Positive operators on three qubits: is AB + BA ≥ 0?

X, Y, Z are Pauli matrices, and a string is a product of them. Show that A and B are nonnegative, and decide whether AB + BA ≥ 0, as it would be for numbers.
  (a) A = 7 − 2Z₂ + Y₁Y₂ − 4Z₃; B = 8 − 4X₁ + 4Z₂Z₃
  (b) A = 5 − Z₂ + 3Y₁Y₂ − Z₃; B = 3 + X₁ − Z₂Z₃
  (c) A = 8 − 3Z₂ − 3Y₁Y₂ + 3Z₃; B = 3 − X₁ − 2Z₂Z₃
  (d) A = 7 + Z₂ + 4Y₁Y₂ − Z₃; B = 4 + 3X₁ − Z₂Z₃

Bounds are rounded outwards (lower ones down, upper ones up).

(a) A sum Σ aP of mutually anticommuting strings squares to Σ a², so it is at least −√(Σ a²). Splitting the terms into such groups,
  −2Z₂ + Y₁Y₂ ≥ −√(4 + 1) = −√5
  −4Z₃ ≥ −4
and A ≥ 3 − √5 ≥ 0.76. Likewise
  −4X₁ + 4Z₂Z₃ ≥ −8 (term by term)
and B ≥ 0. If A and B commuted, that would settle it. But AB − BA = 8iZ₁Y₂ + 8iY₁X₂Z₃.

Anticommuting pairs drop out of the symmetric product: AB + BA = 112 + 16X₁Z₂ − 80Z₃ − 64Z₂ + 16Y₁Y₂ + 32X₁Z₃ − 56X₁ + 56Z₂Z₃. The question is whether M = AB + BA = 112 + 8H is nonnegative, where H = 2X₁Z₂ − 10Z₃ − 8Z₂ + 2Y₁Y₂ + 4X₁Z₃ − 7X₁ + 7Z₂Z₃.

Take the state (unnormalized, with Z = 1 on ↑):
  |↑↑↑⟩ + 2|↑↓↑⟩ − |↓↑↑⟩ + 2|↓↓↑⟩ on sites 1, 2 and 3, with ⟨X₁⟩ = ⟨X₁Z₃⟩ = 3/5, ⟨Z₂⟩ = ⟨Z₂Z₃⟩ = −3/5, ⟨Z₃⟩ = 1, ⟨X₁Z₂⟩ = −1, ⟨Y₁Y₂⟩ = −4/5
This gives ⟨H⟩ = 2·(−1) − 10 − 8·(−3/5) + 2·(−4/5) + 4·(3/5) − 7·(3/5) + 7·(−3/5) = −74/5 = −14.8. Then ⟨M⟩ = 112 + 8·(−14.8) = −6.4, so the inequality is false. M's least eigenvalue (uncertified) is about −6.627.

(b) Grouping the terms,
  −Z₂ + 3Y₁Y₂ ≥ −√(1 + 9) = −√10
  −Z₃ ≥ −1
and A ≥ 4 − √10 ≥ 0.83. Likewise
  X₁ − Z₂Z₃ ≥ −2 (term by term)
and B ≥ 1. But AB − BA = −6iZ₁Y₂ − 6iY₁X₂Z₃.

Now AB + BA = 30 − 2X₁Z₂ − 4Z₃ − 4Z₂ + 18Y₁Y₂ − 2X₁Z₃ + 10X₁ − 10Z₂Z₃. The question is whether M = AB + BA = 30 + 2H is nonnegative, where H = −X₁Z₂ − 2Z₃ − 2Z₂ + 9Y₁Y₂ − X₁Z₃ + 5X₁ − 5Z₂Z₃.

Take the state:
  3|↑↑↑⟩ + |↑↓↑⟩ − 3|↓↑↑⟩ + |↓↓↑⟩ on sites 1, 2 and 3, with ⟨X₁⟩ = ⟨X₁Z₃⟩ = −4/5, ⟨Z₂⟩ = ⟨Z₂Z₃⟩ = 4/5, ⟨Z₃⟩ = 1, ⟨X₁Z₂⟩ = −1, ⟨Y₁Y₂⟩ = −3/5
This gives ⟨H⟩ = 1 − 2 − 2·(4/5) + 9·(−3/5) + 4/5 + 5·(−4/5) − 5·(4/5) = −76/5 = −15.2. Then ⟨M⟩ = 30 + 2·(−15.2) = −0.4, so the inequality is false. M's least eigenvalue is about −0.425.

(c) Grouping the terms,
  −3Z₂ − 3Y₁Y₂ ≥ −√(9 + 9) = −3√2
  3Z₃ ≥ −3
and A ≥ 5 − 3√2 ≥ 0.75. Likewise
  −X₁ − 2Z₂Z₃ ≥ −3 (term by term)
and B ≥ 0. But AB − BA = −6iZ₁Y₂ + 12iY₁X₂Z₃.

Now AB + BA = 48 + 6X₁Z₂ + 30Z₃ − 30Z₂ − 18Y₁Y₂ − 6X₁Z₃ − 16X₁ − 32Z₂Z₃. The question is whether M = AB + BA = 48 + 2H is nonnegative, where H = 3X₁Z₂ + 15Z₃ − 15Z₂ − 9Y₁Y₂ − 3X₁Z₃ − 8X₁ − 16Z₂Z₃.

Take the state:
  |↑↑↓⟩ − 2|↑↓↓⟩ − |↓↑↓⟩ − 2|↓↓↓⟩ on sites 1, 2 and 3, with ⟨X₁⟩ = ⟨Z₂Z₃⟩ = 3/5, ⟨Z₂⟩ = ⟨X₁Z₃⟩ = −3/5, ⟨Z₃⟩ = ⟨X₁Z₂⟩ = −1, ⟨Y₁Y₂⟩ = 4/5
This gives ⟨H⟩ = 3·(−1) + 15·(−1) − 15·(−3/5) − 9·(4/5) − 3·(−3/5) − 8·(3/5) − 16·(3/5) = −144/5 = −28.8. Then ⟨M⟩ = 48 + 2·(−28.8) = −9.6, so the inequality is false. M's least eigenvalue is about −9.633.

(d) Grouping the terms,
  Z₂ + 4Y₁Y₂ ≥ −√(1 + 16) = −√17
  −Z₃ ≥ −1
and A ≥ 6 − √17 ≥ 1.87. Likewise
  3X₁ − Z₂Z₃ ≥ −4 (term by term)
and B ≥ 0. But AB − BA = −24iZ₁Y₂ − 8iY₁X₂Z₃.

Now AB + BA = 56 + 6X₁Z₂ − 10Z₃ + 10Z₂ + 32Y₁Y₂ − 6X₁Z₃ + 42X₁ − 14Z₂Z₃. The question is whether M = AB + BA = 56 + 2H is nonnegative, where H = 3X₁Z₂ − 5Z₃ + 5Z₂ + 16Y₁Y₂ − 3X₁Z₃ + 21X₁ − 7Z₂Z₃.

Take the state:
  3|↑↑↑⟩ + |↑↓↑⟩ − 3|↓↑↑⟩ + |↓↓↑⟩ on sites 1, 2 and 3, with ⟨X₁⟩ = ⟨X₁Z₃⟩ = −4/5, ⟨Z₂⟩ = ⟨Z₂Z₃⟩ = 4/5, ⟨Z₃⟩ = 1, ⟨X₁Z₂⟩ = −1, ⟨Y₁Y₂⟩ = −3/5
This gives ⟨H⟩ = 3·(−1) − 5 + 5·(4/5) + 16·(−3/5) − 3·(−4/5) + 21·(−4/5) − 7·(4/5) = −168/5 = −33.6. Then ⟨M⟩ = 56 + 2·(−33.6) = −11.2, so the inequality is false. M's least eigenvalue is about −11.225.